Relaxation of a shock in a biased exclusion process with up to 3 particles a site

A particle hops from a site with a to a neighbour with b at rate u(a)v(b) times 9/10 to the right and 1/10 to the left, where u(1…3) = 1, 3, 3 and v(0…2) = 3, 3, 1. Detailed balance makes minus the generator similar to a symmetric H = Σhᵢ on the infinite chain. Bound Δ, the infimum of its positive spectrum over finite changes to the empty chain, the full chain and the kink that is empty on the left and full on the right.

All bounds are rounded outwards (lower ones down, upper ones up). The percentage width comes from the printed bounds, as does the percentage after “at least”, which is rounded down.

By occupations, minus the generator has these nonzero blocks on one bond:
01 10 (and 1 more with this spectrum): [[3,−3], [−27,27]]/10, eigenvalues 0, 3
02 11 20 (and 1 more with this spectrum): [[9,−9,0], [−27,30,−3], [0,−81,81]]/10, characteristic polynomial x(100x² − 1200x + 2943), eigenvalues 0, (60 − 3√73)/10, (60 + 3√73)/10
03 12 21 30: [[9,−9,0,0], [−9,18,−9,0], [0,−81,82,−1], [0,0,−81,81]]/10, characteristic polynomial x(50x³ − 950x² + 5157x − 6237), eigenvalues 0, 1.69, 7.65, 9.66
The largest eigenvalue of any block is at most 97/10. The slowest blocks on two bonds are
001 010 100 (and 1 more with this spectrum): [[3,−3,0], [−27,30,−3], [0,−27,27]]/10, eigenvalues 0, 21/10, 39/10
002 011 020 101 110 200 (and 1 more with this spectrum): [[9,−9,0,0,0,0], [−27,33,−3,−3,0,0], [0,−81,90,0,−9,0], [0,−27,0,30,−3,0], [0,0,−27,−27,57,−3], [0,0,0,0,−81,81]]/10, characteristic polynomial x(50x² − 750x + 2457)(50x³ − 750x² + 3231x − 4050), eigenvalues 0, 2.26, 4.19, (75 − 3√79)/10, 8.55, …
3 particles (and 1 more with this spectrum): eigenvalues 0, 1.48, 3.16, 5.11, 7.49, …
4 particles (and 1 more with this spectrum): eigenvalues 0, 2.33, 3.56, 5.15, 7.04, …

Upper bounds. A lone particle or hole has the band w(1 − (3/5)cos k), with w = 3, so Δ ≤ 6/5. A kink's sector has exactly one zero mode, so by min–max the second level of any truncation is at least Δ. The configurations …0033…, …001233…, …0010233…, …002133…, …0013233… give [[9,−9,0,0,0], [−9,24,−3,−9,−3], [0,−27,42,0,0], [0,−81,0,100,0], [0,−27,0,0,42]]/10, whose lowest level is about 0.161 and whose second is at most 1.78. A droplet, a few particles in the empty chain or holes in the full one, has no zero mode, so its first level counts. It is taken up to translation, at k = 0. Keeping more and more configurations, and leaving out sectors that repeat a last bound:
sector of | configurations kept | Δ ≤ | seconds, including any abandoned larger truncations
…0033… | 5, 22, 198 | 1.78, 1.34, 1.167 | 1
…00133… | 7, 27, 232 | 3.02, 1.82, 1.34 | 0.7
…00200… | 3, 5, 9, 15, 31 | 3.19, 2.72, 2.52, 2.46, 2.42 | 0.05
…00300… | 6, 15, 45, 120, 496 | 5.43, 4.40, 3.93, 3.75, 3.65 | 1
…003100… | 10, 31, 122, 441 | 7.29, 6.16, 5.52, 5.20 | 1

Lower bounds. Let εₘ be the least nonzero level of m consecutive terms with open ends. Terms more than 1 apart commute, so their products are ≥ 0, and ‖h‖ ≤ 9.7. Squaring the block and adding its translates, as Knabe did, then gives Δ ≥ (mεₘ − 9.7)/(m − 1), which no length below makes positive. More flexibly, a semidefinite program makes Σᵢⱼhᵢhⱼ/(m − |i − j|) − γΣhᵢ/m + Y⊗1 − 1⊗Y ≥ 0 on the block, where Y acts on the excited states of m − 1 terms, within each class of strings that they connect. Over all translates Y cancels and only distant products are missing, so H² ≥ γH and Δ ≥ γ.
m | largest matrix | εₘ ≥ | particles in it | unknowns in Y | γ | seconds
2 | 12 | 1.483 | 3 | 14 | 1.120 | 0.06
3 | 44 | 1.327 | 6 | 258 | 1.145 | 0.3
4 | 155 | 1.272 | 6 | 3918 | 1.148 | 16
5 | 580 | 1.225 | 9 | – | not run | 2

What mattered at m = 3. Each version of that inequality is limited by a worst block state (uncertified), whose products at distance 0, 1, … add up to about the best γ, in units of its energy. With Y = 0 it has 15, 70, 15% of its energy on successive terms, whereas Y forces equal shares.
version | % of its energy in the leading parts of h, by particles n on the bond | products by distance | γ
Y = 0 | n = 3: 68, n = 1: 10, n = 5: 10, n = 2: 6, the rest: 6 | 2.297, −1.365, 0.006 | 0.938
no products beyond distance 1 | n = 3: 45.2, n = 1: 23.9, n = 5: 23.9, n = 2: 3.5, the rest: 3.5 | 2.474, −1.346 | 1.128
full | n = 3: 42, n = 1: 25, n = 5: 25, n = 2: 4, the rest: 4 | 2.520, −1.379, 0.005 | 1.145

So 1.148 ≤ Δ ≤ 1.167, a width of 1.6% of the upper bound. The sector of …0033… therefore has a level at least 2.7% below the lone particle's and hole's bands.